Bottom of the lowest band, from local energies, in a hexagonal lattice with space group P6₃mc

A particle in the infinite continuum has H = −∇² + V, where

V = −0.2 C₁ + 0.3 C₂
C₁ = [sin x − sin y − sin(x − y)] sin z
C₂ = [cos x + cos y + cos(x − y)] sin 2z

The coordinates are the phases bᵢ·r of the cell's reciprocal basis, so ∇² = ∂x² + ∂x∂y + ∂y² + 0.25∂z², with energies in units of ħ²b₁²/2m. Reciprocal vectors G = (h, j, l) have integer entries, and |G|² = h² + hj + j² + 0.25l². Bound the least energy E₀, which is measured from V's mean.

Bounds are rounded outwards (lower ones down, upper ones up). Percentages come from the printed numbers.

Term by term V ≥ −(0.2×3 + 0.3×3) = −1.5, and subdividing the cell proves V ≥ v = −0.901. To improve on E₀ ≥ −0.901, write H = (∇ + ∇S)†·(∇ + ∇S) + ε, with S real and periodic. Here ε = V + ∇²S − |∇S|² is the local energy of exp(−S). The first term is nonnegative and annihilates exp(−S), so min ε ≤ E₀ ≤ max ε (Barta).

Build S from C₁ and C₂. Each symmetrized wave C below has −∇²C = tC, so its coefficient in ∇Cᵢ·∇Cⱼ is that in CᵢCⱼ times (tᵢ + tⱼ − t)/2.

wave | t | size at most
C₁ | 1.25 | 3
C₂ | 2 | 3
C₃ = cos x + cos y + cos(x − y) | 1 | 3
C₄ = cos 2z | 1 | 1
C₅ = [sin x − sin y − sin(x − y)] cos z | 1.25 | 3
C₆ = [cos x + cos y + cos(x − y)] cos 2z | 2 | 3
C₇ = cos(2x − y) + cos(x − 2y) + cos(x + y) | 3 | 3
C₈ = [sin x − sin y − sin(x − y)] cos 3z | 3.25 | 3
C₉ = cos 2x + cos 2y + cos(2x − 2y) | 4 | 3
C₁₀ = [cos(2x − y) + cos(x − 2y) + cos(x + y)] cos 2z | 4 | 3
C₁₁ = cos 4z | 4 | 1
C₁₂ = [sin 2x − sin 2y − sin(2x − 2y)] cos z | 4.25 | 3
C₁₃ = [cos 2x + cos 2y + cos(2x − 2y)] cos 2z | 5 | 3
C₁₄ = [cos x + cos y + cos(x − y)] cos 4z | 5 | 3
C₁₅ = [sin 2x − sin 2y − sin(2x − 2y)] cos 3z | 6.25 | 3
C₁₆ = [cos(2x − y) + cos(x − 2y) + cos(x + y)] cos 4z | 7 | 3
C₁₇ = [cos 2x + cos 2y + cos(2x − 2y)] cos 4z | 8 | 3

C₁² = 3/4 − (1/2) C₃ − (3/4) C₄ + (1/2) C₆ + (1/2) C₇ − (1/4) C₉ − (1/2) C₁₀ + (1/4) C₁₃, so |∇C₁|² = 15/16 − (3/8) C₃ − (9/16) C₄ + (1/8) C₆ − (1/8) C₇ + (3/16) C₉ + (3/8) C₁₀ − (5/16) C₁₃
C₁C₂ = −(1/2) C₅ + (1/2) C₈ + (1/4) C₁₂ − (1/4) C₁₅, so ∇C₁·∇C₂ = −(1/2) C₅ − (1/8) C₁₂ + (3/8) C₁₅
C₂² = 3/4 + (1/2) C₃ + (1/2) C₇ + (1/4) C₉ − (3/4) C₁₁ − (1/2) C₁₄ − (1/2) C₁₆ − (1/4) C₁₇, so |∇C₂|² = 3/2 + (3/4) C₃ + (1/4) C₇ + (1/4) C₁₄ + (3/4) C₁₆ + (1/2) C₁₇

For S = s₁C₁ + s₂C₂, ε has mean −0.9375 s₁² − 1.5 s₂², and its terms include C₁ times −0.2 − 1.25 s₁ and C₂ times 0.3 − 2 s₂.

The coefficients −0.16 and 0.15 would make ∇²S cancel V. Taking just that, S = −0.16 C₁ + 0.15 C₂ gives
ε = −0.05775 − 0.007275 C₃ + 0.0144 C₄ − 0.024 C₅ − 0.0032 C₆ − 0.002425 C₇ − 0.0048 C₉ − 0.0096 C₁₀ − 0.006 C₁₂ + 0.008 C₁₃ − 0.005625 C₁₄ + 0.018 C₁₅ − 0.016875 C₁₆ − 0.01125 C₁₇.
The waves add up to at most 0.36555 in size, so E₀ ≥ −0.4233.

Tuned for the true minimum, S = −0.13 C₁ + 0.13 C₂ gives
ε = −0.04119375 − 0.0375 C₁ + 0.04 C₂ − 0.0063375 C₃ + 0.00950625 C₄ − 0.0169 C₅ − 0.0021125 C₆ − 0.0021125 C₇ − 0.00316875 C₉ − 0.0063375 C₁₀ − 0.004225 C₁₂ + 0.00528125 C₁₃ − 0.004225 C₁₄ + 0.012675 C₁₅ − 0.012675 C₁₆ − 0.00845 C₁₇.
At (0, 0, 0), ε ≈ −0.1521, and subdivision proves −0.1758 ≤ ε ≤ 0.137 everywhere.

Since min ε is concave in S, it can be maximized numerically, and then proved by subdivision. The listed waves join S in order of their terms' sizes in the last ε above. The shortfall is measured from the upper end of −0.05850 ≤ E₀ ≤ −0.05849, which Ritz's method and a Schur complement give in 716 fully symmetric functions (the ground state is positive, so it has that symmetry).

waves in S | rounded coefficients of C₁, C₂ | E₀ ≥ | relative shortfall | time
C₁ and C₂ | −0.13, 0.13 | −0.1758 | 201% | 57 ms
+ C₅, C₁₅ | −0.17, 0.13 | −0.1758 | 201% (no gain) | 0.1 s
+ C₃, C₁₆, C₁₇ | −0.15, 0.15 | −0.1025 | 75% | 0.8 s
+ C₄, C₁₀, C₁₂, C₁₃, C₁₄ | −0.16, 0.15 | −0.0832 | 42% | 2.3 s
+ C₆, C₇, C₈, C₉, C₁₁ | −0.16, 0.15 | −0.0693 | 18% | 0.9 s
+ 17 more from the previous row's ε | −0.16, 0.15 | −0.0657 | 12% | 1.9 s

Add one wave to C₁ and C₂ and optimize again, for six of the 15 others. C₃ with a rounded coefficient of −0.0044 gives E₀ ≥ −0.1669 (removing 7.6% of the shortfall), C₁₆ with −0.0026 gives −0.1319 (37%) and C₁₇ with −0.00062 gives −0.1654 (8.9%). C₅, C₁₀ and C₁₅ each remove little or nothing.

Second-order perturbation theory gives −0.2²×(3/4)/1.25 − 0.3²×(3/4)/2 ≈ −0.05775, which is provably too high, by about 1.3% of |E₀|.